The mixture A₂₀B₂ in a one-dimensional trap, with Gaussian forces

20 bosons A of mass 1 and two bosons B of mass 1 move in ℝ, each with p²/2m + ½mx² (ħ = ω = 1). A pair at distance r has V = 0.1 exp(−r²/2.25) for AA, V = −0.2 exp(−r²/2.25) for AB and V = −0.1 exp(−r²/2.25) for BB. E is the ground-state energy.

Bounds, including those on the pairs' levels, are rounded outwards (lower ones down, upper ones up). The gap and percentages come from the printed numbers.

The total mass is 20 + 2 = 22. Post's identity makes H − 1/2 a sum of pair terms ½wp² + ½kr² + V, with k = mm′/22 and w = (m + m′)²/(22mm′). Bazley's projection certifies their levels.
pair | number | k | w | √(wk) | first order | level ≥
AA | 190 | 1/22 | 2/11 | 0.09091 | 0.0455 + 0.0728 | 0.1139
AB | 40 | 1/22 | 2/11 | 0.09091 | 0.0455 − 0.1455 | −0.1104
BB | 1 | 1/22 | 2/11 | 0.09091 | 0.0455 − 0.0728 | −0.0303
So E ≥ 0.5 + 190 × 0.1139 − 40 × 0.1104 − 0.0303 = 17.6947.

The internal kinetic energy of A₂₀ and B₂ can be reshared, since any normalized mix of pᵢ − P/N, pⱼ − P′/N′ and two species' relative momentum is conjugate to r, with P and P′ their total momenta. A share s from N bosons of total mass M gives like pairs w = 4s/M, and n unlike pairs √w = Σ√(s(N − 1)²/Mn) + √((M + M′)²/22MM′n). A gives 0.611 (was 10/11) to AA and 0.389 (was 1/11) to AB; B gives 0.927 (was 10/11) to AB and 0.073 (was 1/11) to BB (0.35 s to optimize).
pair | w, rounded down | √(wk) | first order | level ≥
AA | 0.611 × 1/5 ≥ 0.12220 | 0.07453 | 0.0373 + 0.0761 | 0.1085
AB | [√(0.389 × 361/800) + √(0.927 × 1/80) + √(11/800)]² ≥ 0.41457 | 0.13727 | 0.0686 − 0.1307 | −0.0717
BB | 0.073 × 2 ≥ 0.14600 | 0.08146 | 0.0407 − 0.0746 | −0.0369
Now E ≥ 0.5 + 190 × 0.1085 − 40 × 0.0717 − 0.0369 = 18.2101.

From above take exp(−½Σar²), with a = 0.031 for AA, 0.073 for AB and 0.065 for BB. A pair has ⟨r²⟩ = (1/2)R and ⟨exp(−r²/2.25)⟩ = (1 + R/2.25)^(−1/2), where R is its resistance in a network of conductances a. Modes within A have stiffness 20 × 0.031 + 2 × 0.073 = 0.766 and within B have stiffness 20 × 0.073 + 2 × 0.065 = 1.59. Energies are rounded up.
pair | R | (1/4)a(1/m + 1/m′) | (1/4)kR | ⟨V⟩ | all such pairs
AA | 2/0.766 ≈ 2.611 | 0.015500 | 0.029671 | 0.068035 | 21.509140
AB | (19/20)/0.766 + (1/2)/1.59 + 1/2.920 ≈ 1.89714 | 0.036500 | 0.021559 | −0.147314 | −3.570200
BB | 2/1.59 ≈ 1.25786 | 0.032500 | 0.014294 | −0.080088 | −0.033294
With the centre of mass, E ≤ 18.4057.

So 18.2101 ≤ E ≤ 18.4057. The gap 0.1956 is 1.0% of the trial state's Σ|⟨V⟩| = 18.9, and resharing closed 72% of Post's. Gaussians of the unrounded widths overshoot the reshared levels by totals of 0.1723 for AA, 0.0230 for AB and 0.0001 for BB, leaving 0.0002 for the trial state's extra kinetic energy and rounding. Repulsion wins, as E is above the free 11.

Changing only AB gives:
V for AB | A's share to AB | Post | reshared | upper
0.2 exp(−r²/2.25) | 0.08 | 28.922 | 28.938 | 29.397
−0.1 exp(−r²/2.25) | 0.29 | 20.898 | 21.144 | 21.318
−0.4 exp(−r²/2.25) | 0.552 | 10.986 | 12.179 | 12.411